¹¹B in the p3/2–p1/2 shell model with a contact force, spin 1/2

¹¹B is modelled as three protons and four neutrons outside an inert ⁴He core, in the finite basis of the orbits 0p3/2 and 0p1/2 at ε = 0 and 3 MeV. They interact only through the contact force −C b³ δ(r₁ − r₂), for oscillator orbitals of length b, with C = 50 MeV. Bound E, the lowest of the 14 levels with spin I = 1/2.

Bounds are rounded outwards (lower ones down, upper ones up). Gaps come from the printed numbers, and each set of other percentages is rounded to sum to 100%, counting any unlisted rest.

Diagonal elements of the interaction V, in MeV:
p3/2–p3/2, J = 0…3: −2.65, −1.59, −0.53, −1.59
p3/2–p1/2, J = 1, 2: −2.65, −1.59 (T = 0) and 0, −1.06 (T = 1)
p1/2–p1/2, J = 0, 1: −1.32, −1.32
Between J = 0 pairs in p3/2, p1/2, V ≈ [−2.65, −1.87; −1.87, −1.32].

Average over all determinants of protons (p3/2)³, neutrons (p3/2)⁴. Pair counts times means of the unrounded V, isospin 0 then 1, are 7.5·(−1.587) + 13.5·(−0.882) for p3/2–p3/2. With Σε = 0, this centroid, taken without regard to spin, is −23.81.

H is the sum over 21 pairs of V + (ε₁ + ε₂)/6, whose lowest eigenvalues, with their (J, T), are at least −3.687 (0, 1), −3.654 (1, 0), −1.588 (3, 0) and −1.293 (2, 1). So E ≥ 21·(−3.687) ≥ −77.43. By Sasaki's bound one pair state holds at most (7 − 1)/2 = 3 pairs, so filling the multiplets gives E ≥ 9·(−3.687) + 9·(−3.654) + 3·(−1.588) ≥ −70.84.

Minimizing ⟨H⟩ over two-body density matrices that obey necessary conditions gives a lower bound. Coupled to good angular momentum, the matrix has 15 entries, with ⟨I²⟩ = 3/4 and ⟨T²⟩ ≥ 3/4. D, Q and G require ⟨O†O⟩ ≥ 0 for O = aa, a†a† and a†a, and T1 and T2 require ⟨O†O + OO†⟩ ≥ 0 for a†a†a† and a†a†a, in blocks labelled by the rank and isospin of O. Where a row's optimum clearly violates a block not yet imposed, one is named.
conditions | blocks, largest size | E ≥ | gap | violated eigenvalue | time
D | 6, 3 | −53.98 | 1540% | G(1, 0): −2.1 | 20 ms
DQ | 12, 3 | −36.43 | 586% | G(1, 0): −1.3 | 20 ms
DG | 14, 4 | −29.09 | 187% | Q(1, 0): −0.064 | 30 ms
DQG | 20, 4 | −28.91 | 177% | T1(1/2, 1/2): −0.078 | 30 ms
+T1 | 27, 5 | −28.18 | 138% | T2(1/2, 1/2): −0.025 | 40 ms
+T2 | 36, 17 | −28.06 | 131% | – | 70 ms
From above, diagonalization (62 states, 40 ms) gives −25.65. So −28.06 ≤ E ≤ −25.65 MeV, with the lower bound from the +T2 row, whose own certificate isn't printed. Gaps to that upper bound are shares of 1.84 MeV, the trial state's gain below the centroid.

In the trial state, the DQG certificate's squares make up its gap of 3.26 MeV (G 90%, Q 10%). Of its 8 G blocks, these matter most. Listed, from unrounded values, are the lowest eigenvalue at the DQ optimum, the MeV lost if the block is dropped, its squares' value in the trial state, and the main transitions in its leading square.
block | eigenvalue | loss | value | transitions
(1, 0) | −1.30 | 3.7 | 1.30 | 69% p1/2→p3/2, 18% p1/2→p1/2, 12% p3/2→p1/2
(1, 1) | −0.27 | 0.59 | 1.19 | 56% p1/2→p3/2, 27% p3/2→p3/2, 11% p3/2→p1/2
(2, 0) | −0.57 | 0.33 | 0.42 | 75% p1/2→p3/2, 23% p3/2→p1/2

The orbits' occupations (uncertified), and the number of pairs in the fullest J = 0 isotriplet:
optimum | p3/2 | p1/2 | pairs
DQ | 5.05 | 1.95 | 6.30
DQG | 5.94 | 1.06 | 2.54
+T1 | 6.25 | 0.75 | 2.48
+T2 | 6.25 | 0.75 | 2.44
diagonalization | 5.52 | 1.48 | 2.11

The lowest level of each of these spins, with the same H, has these two lower bounds and upper bound:
I | DQG | +T2 | E ≤
1/2 | −28.91 | −28.06 | −25.65
3/2 | −28.02 | −27.31 | −26.38
5/2 | −26.46 | −25.48 | −23.57
7/2 | −23.88 | −22.58 | −22.07
9/2 | −20.26 | −17.66 | −17.43
These figures can't order I = 1/2 against I = 3/2. Above the I = 3/2 level, I = 5/2 lies at 0.90 to 3.74, I = 7/2 lies at 3.80 to 5.24 and I = 9/2 lies at 8.72 to 9.88 MeV.